O(3) quantum rotors on the body-centred cubic lattice

Each site of the infinite body-centred cubic lattice has a unit vector n with 3 components, whose squared angular momentum L² has levels l(l + 1). A site has 8 neighbours.
H = ½ Σ L_i² − 2 Σ_⟨ij⟩ n_i·n_j.
Bound the ground-state energy per site, e.

Bounds are rounded outwards (lower ones down, upper ones up). Gaps come from the printed bounds.

Write the coupling as −8n·γn, where the matrix γ has 1/8 on bonds. Then −1 ≤ γ ≤ 1, and dropping L² gives e ≥ −8. Next give each bond the share |γ_ij| of its ends' kinetic energy. Its ground state is rotation invariant, and there it is |γ_ij| times the pendulum L² − 16 cos θ, with cos θ = n_i·n_j, which is tridiagonal on the zonal harmonics C_l, since cos θ C_l = ((l + 1)C_(l+1) + l C_(l−1))/(2l + 1). Its off-diagonal entries are negative, so putting any positive numbers in place of the C_l bounds it by the least ratio of a row's value to its C_l. Successive ratios C_l/C_(l−1) = 0.678, 0.469, 0.333, 0.247, 0.227, 1, 1, … give at least −10.88. The shares add up to ½ per site, so e ≥ −5.440.

Completing a square gives L_i² ≥ div F_i − F_i² for any tangent field F_i. For a matrix B = b(γ), let F_i be the part of (Bn)_i tangent to the sphere, and s = n_i·(Bn)_i. Then L_i² ≥ 2(B_ii − s) + s² − (Bn)_i², and s² − 2s ≥ −1. What is left of H is a quadratic form in unit vectors, which its extreme eigenvalue bounds, so
e ≥ tr b − 1/2 − ½ max(b² + 16γ),
with the trace taken per site and the maximum over −1 ≤ γ ≤ 1. Closed walks give tr γ² = 8/8² = 1/8, tr γ⁴ = 216/8⁴ and tr γ⁶ = 8000/8⁶, while tr γ = tr γ³ = tr γ⁵ = 0.
b = 3.11 − 2.57γ has tr b = 3.11 and b² + 16γ = 9.6721 + 0.0146γ + 6.6049γ² ≤ 16.292, so e ≥ −5.536.
b = 3.98 − 2.29γ − 1.57γ² has tr b = 3.78375 and b² + 16γ = 15.8404 − 2.2284γ − 7.2531γ² + 7.1906γ³ + 2.4649γ⁴ ≤ 16.015, so e ≥ −4.724.
b = 4 − 2γ − 1.14γ² − 0.79γ³ has tr b = 3.8575 and b² + 16γ = 16 − 5.12γ² − 1.76γ³ + 4.4596γ⁴ + 1.8012γ⁵ + 0.6241γ⁶ ≤ 16.005, so e ≥ −4.645.
The spherical model's b = √(16 − 16γ) has tr b ≥ 3.9238 by Gauss quadrature, so e ≥ −4.577, which is the spin-wave energy less 1/2.

From above, independent rotors with |ψ|² = exp(κ cos θ) have ⟨cos θ⟩ = m(κ) = coth κ − 1/κ and energy ¼κm − 8m². At κ = 7.5, m = 0.86667 and e ≤ −4.383. The bound from a Jastrow state, |ψ|² = exp(−0.35 × potential energy), is only −0.677.

The table collects the lower bounds, by the degree of b. Gaps to −4.383 are relative to the best trial state's zero-point energy, −4.383 + 8 = 3.617.
method | e ≥ | gap | seconds
single bonds | −5.440 | 29% | –
degree 1 | −5.536 | 32% | 0.008
degree 2 | −4.724 | 9.4% | 0.008
degree 3 | −4.645 | 7.2% | 0.008
degree 5 | −4.595 | 5.9% | 0.02
degree 8 | −4.581 | 5.5% | 0.09
square root | −4.577 | 5.4% | 0.1
So −4.577 ≤ e ≤ −4.383. Second-order perturbation theory gives −(4 × 4)/6 ≈ −2.667, above a trial state. Spin waves give −8 + 3.924 ≈ −4.08, above a trial state.

With the coupling scaled, and the better lower bound's gap relative to the size of the upper bound:
factor | e ≥ (bonds) | e ≥ (square root) | e ≤ | state | gap
1/8 | −0.279 | −0.113 | −0.034 | Jastrow | 232%
1/4 | −0.854 | −0.539 | −0.401 | product | 34%
1/2 | −2.262 | −1.726 | −1.560 | product | 11%
2 | −12.260 | −10.951 | −10.723 | product | 2.1%
4 | −26.620 | −24.653 | −24.375 | product | 1.1%
16 | −117.00 | −112.81 | −112.37 | product | 0.39%